Barta's bound for the Heisenberg model on a 12-site fragment of the square lattice

For 12 spins 1/2, H = Σ Sᵢ·Sⱼ over 16 bonds: 1–2, 1–5, 2–6, 3–4, 3–7, 4–5, 4–8, 5–6, 5–9, 6–10, 7–8, 8–9, 9–10, 9–11, 10–12, 11–12. Bound the lowest energy E with total Sᶻ = 0, and the step from E to the lowest energy with Sᶻ = 1.

Bounds are rounded outwards (lower ones down, upper ones up) unless marked “about”. Errors and the step's range come from the printed bounds.

Rotating the sublattice {1,4,6,7,9,12} by π about z (Marshall) makes every exchange element −1/2, so E ≥ min Hψ/ψ for any ψ > 0 on the 924 configurations with 6 spins down. By Lieb–Mattis the ground state has spin (6 − 6)/2 = 0, so E is its energy. If a counts antiparallel bonds, ψ = 1 has Hψ/ψ = 4 − a. As a is at most 16 and averages 16×2×6×6/(12×11) = 96/11, −12 ≤ E ≤ −4.727.

Take ψ = tᵃ with t = 1.29. Exchanging an antiparallel bond's spins adds −½t^(the change in a) to the diagonal energy. The worst configuration at each a:
a | configurations | down spins of the worst | Hψ/ψ
16 | 2 | {2,3,5,8,10,11} | −4 − ½(3t⁻² + 4t⁻³ + 4t⁻⁴ + 4t⁻⁵ + t⁻⁶) ≥ −7.224
14 | 8 | {2,4,5,7,10,11} | −3 − ½(1 + 2t⁻¹ + 6t⁻² + 4t⁻³ + t⁻⁴) ≥ −7.191
13 | 12 | {1,4,6,7,10,11} | −2.5 − ½(t + 1 + 4t⁻¹ + 5t⁻² + 2t⁻³) ≥ −7.164
12 | 44 | {1,3,6,8,9,11} | −2 − ½(t² + t + 2 + 2t⁻¹ + 4t⁻² + 2t⁻³) ≥ −6.920
11 | 84 | {2,3,5,8,9,11} | −1.5 − ½(t⁵ + t² + 3t⁻¹ + 4t⁻² + 2t⁻³) ≥ −6.949
10 | 146 | {2,3,8,9,10,11} | −1 − ½(t⁶ + 4 + 4t⁻¹ + t⁻²) ≥ −7.155
9 | 196 | {2,3,6,8,9,10} | −0.5 − ½(2t³ + 3t² + 1 + 2t⁻¹ + t⁻²) ≥ −6.719
8 | 198 | {2,7…11} | −½(t⁶ + t⁴ + t² + 3 + 2t⁻¹) ≥ −6.796
7 | 140 | {2,6…10} | 0.5 − ½(t⁴ + 2t³ + 4t²) ≥ −6.360
6 | 66 | {1,4,5,8,9,11} | 1 − ½(2t⁵ + 2t³ + 2t²) ≥ −6.384
5 | 16 | {2,3,4,6,7,8} | 1.5 − ½(t⁵ + t³ + 2t² + t) ≥ −3.669
4 | 12 | {1…6} | 2 − ½(t⁶ + 2t⁴ + t²) ≥ −3.906
So E ≥ −7.224. Raising t worsens the row a = 10, and lowering it a = 16. Numerically, those values of a hold 11% and 16% of the true state's weight.

For comparison, H is the sum of the stars of 2, 3 and 4 bonds around {1,4,6,7,9,12}, with the minima −(2 + 2)/4, −(3 + 2)/4 and −(4 + 2)/4, so E ≥ −3×1 − 2×1.25 − 1.5 = −7.

The eigenvector certifies −6.53292 ≤ E ≤ −6.53291. Barta's and Rayleigh's bounds, each optimized, with parameters counted after symmetry and errors relative to that upper end:
  tᵃ (1 parameter): −7.191 (10%) and −6.188 (5.3%)
  a factor per bond (10 parameters): −6.941 (6.2%) and −6.323 (3.2%)
  + pairs at distance 2 (20 parameters): −6.772 (3.7%) and −6.508 (0.38%)
  + all pairs (30 parameters): −6.703 (2.6%) and −6.522 (0.17%)
Rayleigh's best t is about 1.457, and at its unrounded value Barta's bound is about −10.8.

With 5 spins down, such functions give [−6.123, −5.886]. So by them alone the singlet–triplet gap lies between −6.123 + 6.522 = 0.399 and −5.886 + 6.703 = 0.817. That sector's eigenvector certifies [−5.90453, −5.90452], and the two eigenvectors narrow the difference to [0.62838, 0.6284].